Adsorbed layer on the rectangular lattice, with V₁, V₂, V₃ and Y

The infinite rectangular lattice consists of the integer points (x, y), with metric R² = x² + 2y². Each site has an occupation n = 0 or 1, and H = Σ V nᵢnⱼ + Σ Y nᵢnⱼnₖnₗ, counting each pair once, with couplings labelled by symmetry class. The particles model adatoms on the hollow sites of an fcc(110) face, ignoring any lower symmetry of the substrate. Y acts on every image of the rectangle (0,0), (1,0), (0,1), (1,1) (1 per site).

class | R² | example | pairs per site
1 | 1 | (0,0) to (1,0) | 1
2 | 2 | (0,0) to (0,1) | 1
3 | 3 | (0,0) to (1,1) | 2

Bound the least energy per site E₀ at each coverage θ from 0 to 1, for (V₁, V₂, V₃, Y) = (6, 1, 4, 2), (6, 3, 1, 1), (3, 3, 1, −1), (10, 2, 3, −2), (4, 2, −1, −1), (10, −6, 1, −2) and (−4, 2, 1, 1).

With spatial averages θ = ⟨n⟩, P = ⟨nᵢnⱼ⟩ and U = ⟨nᵢnⱼnₖnₗ⟩, the energy per site is E = V₁P₁ + V₂P₂ + 2V₃P₃ + YU. An inequality that holds in every state of a small cluster can be averaged over all the cluster's symmetry images. That makes it a linear constraint on these moments in any configuration, periodic or not. Below, a, b, c, … are the values on a cluster's sites, in order, and brackets give the classes of their pairs. Coexisting domains of two structures attain the chord between their points (θ, E). Kanamori's method proves a chord to be E₀ by writing E minus the chord as a sum of nonnegative terms.

For (6, 1, 4, 2), E = 6P₁ + P₂ + 8P₃ + 2U. A search of periodic cells suggests these structures, with moments (θ, P₁, P₂, P₃, U):
I: the empty lattice; (0, 0, 0, 0, 0); E = 0
II: particles only where 2x + y ≡ 0 mod 4 (4-site cell); (1/4, 0, 0, 0, 0); E = 0
III: particles only where x ≡ 0 mod 2 (2-site cell); (1/2, 0, 1/2, 0, 0); E = 1/2
IV: vacancies only where 2x + y ≡ 0 mod 4 (4-site cell); (3/4, 1/2, 1/2, 1/2, 0); E = 15/2
V: the full lattice; (1, 1, 1, 1, 1); E = 17

Chord I–II is exact, as E = 6P₁ + P₂ + 8P₃ + 2U ≥ 0.
On the rectangle a (0,0), b (1,0), c (0,1), d (1,1) [ab, cd in class 1; ac, bd in 2; ad, bc in 3], the integer N = a+b+c+d has ⟨N⟩ = 4θ and ⟨N²⟩ = 4θ + 4P₁ + 4P₂ + 4P₃, so (N−1)(N−2) ≥ 0 gives L₁ = 1 − 4θ + 2P₁ + 2P₂ + 2P₃ ≥ 0.
Chord II–III is exact, as E − (2θ − 1/2) = (1/2)L₁ + 5P₁ + 7P₃ + 2U ≥ 0.
On (0,0), (1,1) [in class 3], L₂ = ⟨(1−a)(1−b)⟩ = 1 − 2θ + P₃ ≥ 0.
On (0,0), (1,0) [in class 1], L₃ = ⟨(1−a)(1−b)⟩ = 1 − 2θ + P₁ ≥ 0.
On the sites of L₁, N = a+b+c+d has ⟨N⟩ = 4θ and ⟨N²⟩ = 4θ + 4P₁ + 4P₂ + 4P₃, so (N−2)(N−3) ≥ 0 gives L₄ = 3 − 8θ + 2P₁ + 2P₂ + 2P₃ ≥ 0.
Chord III–IV is exact, as E − (28θ − 27/2) = 7L₂ + 5L₃ + (1/2)L₄ + 2U ≥ 0.
On (0,0), (0,1) [in class 2], L₅ = ⟨(1−a)(1−b)⟩ = 1 − 2θ + P₂ ≥ 0.
On the rectangle a (0,0), b (1,0), c (0,1), d (1,1), add these lines, whose means follow the arrows:
  a + b + c + d → 4θ
  ab + cd → 2P₁
  −2(ac + bd) → −4P₂
  −2(ad + bc) → −4P₃
  2abcd → 2U
Over 2⁴ states the least sum is 0, so L₆ = 2θ + P₁ − 2P₂ − 2P₃ + U ≥ 0.
Chord IV–V is exact, as E − (38θ − 21) = 12L₂ + 4L₃ + 5L₅ + 2L₆ ≥ 0.

So at chemical potential μ the ground state has θ = 1/4 for 0 < μ < 2, θ = 1/2 for 2 < μ < 28 and θ = 3/4 for 28 < μ < 38. A linear program at fixed θ also bounds E₀, starting from the range that the one-site moment leaves each term alone (Fréchet's inequalities). The table gives its bound at the θ of II, III and IV as larger clusters are admitted, and the worst gap there, relative to the 27/8 by which III beats a random arrangement with the same θ, which has E = 31/8.

θ | 1/4 | 1/2 | 3/4 | gap
each term alone (Fréchet) | 0 | 0 | 15/2 | 15%
plus L on ≤ 4 sites | 0 | 1/2 | 15/2 | 0

For (6, 3, 1, 1), E = 6P₁ + 3P₂ + 2P₃ + U. The candidates are:
I: θ = 0, E = 0
II: θ = 1/4, E = 0
VI: particles only where x + y ≡ 0 mod 2 (2-site cell); (1/2, 0, 0, 1/2, 0); E = 1
IV: θ = 3/4, E = 11/2
V: θ = 1, E = 12

Chord I–II is exact, as E = 6P₁ + 3P₂ + 2P₃ + U ≥ 0.
Chord II–VI is exact, as E − (4θ − 1) = L₁ + 4P₁ + P₂ + U ≥ 0.
Chord VI–IV is exact, as E − (18θ − 8) = L₃ + 2L₄ + L₅ + L₆ ≥ 0.
Chord IV–V is exact, as E − (26θ − 14) = 4L₂ + 5L₃ + 5L₅ + L₆ ≥ 0.
So θ = 1/4 for 0 < μ < 4, θ = 1/2 for 4 < μ < 18 and θ = 3/4 for 18 < μ < 26.

For (3, 3, 1, −1), E = 3P₁ + 3P₂ + 2P₃ − U. The candidates are:
I: θ = 0, E = 0
II: θ = 1/4, E = 0
VI: θ = 1/2, E = 1
V: θ = 1, E = 7

On the rectangle a (0,0), b (1,0), c (0,1), d (1,1) [ab, cd in class 1; abcd in U], ⟨cd(1−b) + ab(1−d) + abd(1−c) + bcd(1−a)⟩ = 2P₁ − 2U, so L₇ = P₁ − U ≥ 0.
Chord I–II is exact, as E = L₇ + 2P₁ + 3P₂ + 2P₃ ≥ 0.
Chord II–VI is exact, as E − (4θ − 1) = L₁ + L₇ + P₂ ≥ 0.
On the rectangle a (0,0), b (1,0), c (0,1), d (1,1) [ab, cd in 1; ac, bd in 2; ad, bc in 3; abcd in U], L₈ = ⟨a(1−b)(1−c)(1−d) + (1−a)(1−c)(1−d) + (1−a)(1−b)(1−d) + (1−a)(1−b)(1−c)⟩ = 3 − 8θ + 2P₁ + 2P₂ + 2P₃ − U ≥ 0.
Chord VI–V is exact, as E − (12θ − 5) = L₃ + L₅ + L₈ ≥ 0.
So θ = 1/4 for 0 < μ < 4 and θ = 1/2 for 4 < μ < 12.

For (10, 2, 3, −2), E = 10P₁ + 2P₂ + 6P₃ − 2U. The candidates are:
I: θ = 0, E = 0
II: θ = 1/4, E = 0
III: θ = 1/2, E = 1
V: θ = 1, E = 16

Chord I–II is exact, as E = 2L₇ + 8P₁ + 2P₂ + 6P₃ ≥ 0.
Chord II–III is exact, as E − (4θ − 1) = L₁ + 2L₇ + 6P₁ + 4P₃ ≥ 0.
Chord III–V is exact, as E − (30θ − 14) = 4L₂ + 7L₃ + L₇ + L₈ ≥ 0.
So θ = 1/4 for 0 < μ < 4 and θ = 1/2 for 4 < μ < 30.

For (4, 2, −1, −1), E = 4P₁ + 2P₂ − 2P₃ − U. The candidates are:
I: θ = 0, E = 0
VI: θ = 1/2, E = −1
V: θ = 1, E = 3

Chord I–VI is exact, as E + 2θ = L₆ + 2L₇ + P₁ + 4P₂ ≥ 0.
Chord VI–V is exact, as E − (8θ − 5) = L₃ + 4L₅ + L₆ + 2L₇ ≥ 0.
So θ = 1/2 for −2 < μ < 8.

For (10, −6, 1, −2), E = 10P₁ − 6P₂ + 2P₃ − 2U. The candidates are:
I: θ = 0, E = 0
III: θ = 1/2, E = −3
V: θ = 1, E = 4

Chord I–III is exact, as E + 6θ = 3L₆ + 5L₇ + 2P₁ + 8P₃ ≥ 0.
Chord III–V is exact, as E − (14θ − 10) = 8L₂ + 2L₃ + 3L₆ + 5L₇ ≥ 0.
So θ = 1/2 for −6 < μ < 14. At θ = 1/2 the linear program's bound, with Fréchet's inequalities always kept, drops from −3 to −7/2 without L₇. No other single L matters there.

For (−4, 2, 1, 1), E = −4P₁ + 2P₂ + 2P₃ + U. The candidates are:
I: θ = 0, E = 0
VII: particles only where y ≡ 0 mod 2 (2-site cell); (1/2, 1/2, 0, 0, 0); E = −2
V: θ = 1, E = 1

On the sites of L₃, L₉ = ⟨b(1−a)⟩ = θ − P₁ ≥ 0.
Chord I–VII is exact, as E + 4θ = 4L₉ + 2P₂ + 2P₃ + U ≥ 0.
On the sites of L₆, add:
  a + b + c + d → 4θ
  −2(ab + cd) → −4P₁
  −2(ac + bd) → −4P₂
  ad + bc → 2P₃
  2abcd → 2U
Over 2⁴ states the least sum is 0, so L₁₀ = 2θ − 2P₁ − 2P₂ + P₃ + U ≥ 0.
Chord VII–V is exact, as E − (6θ − 5) = L₂ + 4L₅ + 2L₉ + L₁₀ ≥ 0.
So θ = 1/2 for −4 < μ < 6.

The searches whose results were kept took 0.6 s.